Where Temple's bound loses for ¹Σ⁺, ³Σ⁺ and ³Π in BeLiH⁶⁺ (line with spacings R and 2R, R = 1 bohr)

Two electrons move in the continuum around fixed nuclei: H, Be and Li lie on a line in that order, with spacings R and 2R, where R = 1. In atomic units Ĥ = h₁ + h₂ + 1/r₁₂, with h = −∇²/2 − 1/r_H − 4/r_Be − 3/r_Li. Energies omit the nuclear repulsion, 4/1 + 12/2 + 3/3 = 11. The point group is C∞v, of whose rotations about the z axis only multiples of 45° are used to sort the states. In each of the sectors ¹Σ⁺ (totally symmetric), ³Σ⁺ and ³Π (transforming like x), the levels are E₀ ≤ E₁ ≤ …, with each multiplet counted once. How is a trial function's residual spread over kinetic energy, and what does weighting it gain?

Bounds are rounded outwards (lower ones and ρ down, upper ones up), and gaps and percentages come from the printed numbers. Gaps, w and w·m are rounded up, and shares of ‖r‖² down.

Certified lower bounds on the levels of h include −10.504 (1σ), −6.874 (2σ), −4.620 (3σ), −4.178 (4σ), −4.164 (1π), −3.164 (2π) and −2.324 (3π). Their sums bound the levels of Ĥ, as the repulsion is positive. Bazley's projection, 1/r₁₂ ≥ (Q r₁₂ Q)⁻¹ with Q spanned by the pairs of 26 orbitals, restores part of it:

sector | some low configurations without repulsion | Bazley's E₀ ≥ | Bazley's E₁ ≥
¹Σ⁺ | (1σ)² −21.008, 1σ 2σ −17.378, 1σ 3σ −15.124 | −18.880 | −16.861
³Σ⁺ | 1σ 2σ −17.378, 1σ 3σ −15.124, 1σ 4σ −14.682 | −16.865 | −14.188
³Π | 1σ 1π −14.668, 1σ 2π −13.668, 1σ 3π −12.828 | −13.792 | −13.109

For a normalized ψ of K symmetrized correlated Gaussians, λ = ⟨Ĥ⟩ is an upper bound and r = (Ĥ − λ)ψ is the residual. If λ < ρ ≤ E₁, then (Ĥ − E₀)(Ĥ − ρ) ≥ 0, which gives Temple's E₀ ≥ λ − ‖r‖²/(ρ − λ). Even with half its kinetic energy, h is certified to stay above −22. So with T the electrons' kinetic energy and any s > 0, Ĥ + c ≥ (T + s)/2 for c = 44 + s/2. Dividing the product by Ĥ + c discounts the residual's short wavelengths, and gives the weighted bound E₀ ≥ λ − μ(ρ + c)/(ρ − λ) for a certified μ ≥ 2⟨r|(T + s)⁻¹|r⟩. Both norms are rounded up far enough to cover the rounding of λ.

Both norms come from m(t) = ⟨r|exp(−tT)|r⟩, in which kinetic energies above about 1/t are damped: ‖r‖² = m(0), and μ must be at least 2∫exp(−st)m(t)dt over t > 0. That integrand is convex, so trapezoids overestimate it, and any μ ≥ Σ w·m will do. The weight w is exp(−st) times the lengths of the intervals beside t, with 2/s for the unbounded one. Each sector's first table has m for several bases, and that sum for the largest, all rounded up. Its second compares some smaller bases' gaps with their error, estimated by the height δ of their λ above the best one.

¹Σ⁺ has ρ = −16.861, s = 10 and c = 49:

t | m, K = 16 | m, K = 64 | m, K = 256 | w | w·m
0 | 19.9 | 3.76 | 1.02 | 2.00×10⁻⁷ | 2.04×10⁻⁷
2×10⁻⁷ | not computed | not computed | 0.0565 | 1.00×10⁻⁶ | 5.65×10⁻⁸
1×10⁻⁶ | not computed | not computed | 0.00855 | 4.80×10⁻⁶ | 4.11×10⁻⁸
5×10⁻⁶ | not computed | 0.232 | 0.00222 | 1.90×10⁻⁵ | 4.22×10⁻⁸
2×10⁻⁵ | 5.60 | 0.0968 | 0.000790 | 9.50×10⁻⁵ | 7.51×10⁻⁸
0.0001 | 1.93 | 0.0327 | 0.000275 | 0.000480 | 1.32×10⁻⁷
0.0005 | 0.716 | 0.00930 | 9.58×10⁻⁵ | 0.00190 | 1.83×10⁻⁷
0.002 | 0.239 | 0.00265 | 3.23×10⁻⁵ | 0.00932 | 3.02×10⁻⁷
0.01 | 0.0540 | 0.000583 | 6.61×10⁻⁶ | 0.0435 | 2.88×10⁻⁷
0.05 | 0.00839 | 9.97×10⁻⁵ | 7.34×10⁻⁷ | 0.116 | 8.52×10⁻⁸
0.2 | 0.00111 | 1.28×10⁻⁵ | 6.74×10⁻⁸ | 0.0474 | 3.20×10⁻⁹

The sum is at most 1.42×10⁻⁶. With μ = 1.42×10⁻⁶ and λ = −18.6618064 the gap is 1.42×10⁻⁶·32.139/1.8008064 ≤ 0.0000254, against Temple's 1.02/1.8008064 ≤ 0.567. So E₀ ∈ [−18.6618318, −18.6618064].

K | λ | δ | ‖r‖² | μ | Temple gap/δ | weighted gap/δ
1 | −17.251 | 1.41 | 135 | 2.51 | 245 | 147
2 | −18.315 | 0.347 | 119 | 0.715 | 236 | 46
4 | −18.573 | 0.0888 | 74.8 | 0.183 | 492 | 39
8 | −18.641 | 0.0208 | 41.7 | 0.0435 | 1126 | 38

³Σ⁺ has ρ = −14.188, s = 10 and c = 49:

t | m, K = 16 | m, K = 64 | m, K = 256 | w | w·m
0 | 22.7 | 4.48 | 0.845 | 2.00×10⁻⁷ | 1.69×10⁻⁷
2×10⁻⁷ | not computed | not computed | 0.0657 | 1.00×10⁻⁶ | 6.57×10⁻⁸
1×10⁻⁶ | not computed | not computed | 0.00888 | 4.80×10⁻⁶ | 4.27×10⁻⁸
5×10⁻⁶ | not computed | 0.535 | 0.00219 | 1.90×10⁻⁵ | 4.17×10⁻⁸
2×10⁻⁵ | not computed | 0.177 | 0.000867 | 9.50×10⁻⁵ | 8.24×10⁻⁸
0.0001 | 4.01 | 0.0578 | 0.000348 | 0.000480 | 1.68×10⁻⁷
0.0005 | 1.26 | 0.0155 | 0.000149 | 0.00190 | 2.84×10⁻⁷
0.002 | 0.423 | 0.00424 | 5.82×10⁻⁵ | 0.00932 | 5.43×10⁻⁷
0.01 | 0.0761 | 0.000987 | 1.25×10⁻⁵ | 0.0435 | 5.44×10⁻⁷
0.05 | 0.0137 | 0.000166 | 1.36×10⁻⁶ | 0.116 | 1.58×10⁻⁷
0.2 | 0.00232 | 1.99×10⁻⁵ | 1.23×10⁻⁷ | 0.0474 | 5.84×10⁻⁹

The sum is at most 2.11×10⁻⁶. With μ = 2.11×10⁻⁶ and λ = −16.8581547 the gap is 2.11×10⁻⁶·34.812/2.6701547 ≤ 0.0000276, against Temple's 0.845/2.6701547 ≤ 0.317. So E₀ ∈ [−16.8581823, −16.8581547].

K | λ | δ | ‖r‖² | μ | Temple gap/δ | weighted gap/δ
1 | −14.960 | 1.90 | 97.8 | 2.62 | 67 | 62
2 | −15.942 | 0.916 | 96.4 | 1.31 | 60 | 28
4 | −16.621 | 0.237 | 75.1 | 0.412 | 130 | 25
8 | −16.811 | 0.0472 | 46.8 | 0.0864 | 378 | 24

³Π has ρ = −13.109, s = 10 and c = 49 (its Gaussians also reach ³Φ, which Bazley's bound puts above −12.554):

t | m, K = 16 | m, K = 64 | m, K = 256 | w | w·m
0 | 15.7 | 4.05 | 1.29 | 1.00×10⁻⁶ | 1.29×10⁻⁶
1×10⁻⁶ | not computed | not computed | 0.0853 | 5.00×10⁻⁶ | 4.27×10⁻⁷
5×10⁻⁶ | not computed | 0.618 | 0.0230 | 1.90×10⁻⁵ | 4.37×10⁻⁷
2×10⁻⁵ | not computed | 0.209 | 0.0101 | 9.50×10⁻⁵ | 9.60×10⁻⁷
0.0001 | 2.29 | 0.0712 | 0.00399 | 0.000480 | 1.92×10⁻⁶
0.0005 | 0.819 | 0.0267 | 0.00148 | 0.00190 | 2.82×10⁻⁶
0.002 | 0.320 | 0.0113 | 0.000652 | 0.00932 | 6.08×10⁻⁶
0.01 | 0.117 | 0.00346 | 0.000211 | 0.0435 | 9.18×10⁻⁶
0.05 | 0.0386 | 0.000705 | 4.11×10⁻⁵ | 0.116 | 4.77×10⁻⁶
0.2 | 0.00743 | 0.000102 | 5.18×10⁻⁶ | 0.0474 | 2.46×10⁻⁷

The sum is at most 2.82×10⁻⁵. With μ = 2.82×10⁻⁵ and λ = −13.76943 the gap is 2.82×10⁻⁵·35.891/0.66043 ≤ 0.00154, against Temple's 1.29/0.66043 ≤ 1.96. So E₀ ∈ [−13.77097, −13.76943].

K | λ | δ | ‖r‖² | μ | Temple gap/δ | weighted gap/δ
2 | −13.390 | 0.379 | 71.6 | 0.539 | 672 | 182
4 | −13.638 | 0.131 | 51.8 | 0.164 | 747 | 85
8 | −13.727 | 0.0424 | 32.2 | 0.0626 | 1229 | 86
16 | −13.758 | 0.0114 | 15.7 | 0.0171 | 2122 | 83

At most 2.72 m(t) of ‖r‖² can lie at kinetic energies T < 1/t, so the rest lies higher. That share is shown for the largest basis, using a lower bound on its ‖r‖². The table also gives the factors by which the error and the two norms fall as K grows, and the enclosure's width relative to the ionization energy (the ion's ground energy, from a separate trial function, less this level's upper bound: −10.502 + 18.661 = 8.159 for ¹Σ⁺, −10.502 + 16.858 = 6.356 for ³Σ⁺, −10.502 + 13.769 = 3.267 for ³Π).

sector | share of ‖r‖² | K | δ falls by | μ by | ‖r‖² by | width | seconds for the largest basis
¹Σ⁺ | 1 − 2.72·0.0565/1.01 ≥ 84% at T > 5000000 | 2 → 8 | 17 | 16 | 2.9 | 0.00031% | 53
³Σ⁺ | 1 − 2.72·0.0657/0.843 ≥ 78% at T > 5000000 | 2 → 8 | 19 | 15 | 2.1 | 0.00043% | 49
³Π | 1 − 2.72·0.0853/1.28 ≥ 81% at T > 1000000 | 4 → 16 | 11 | 9.6 | 3.3 | 0.047% | 80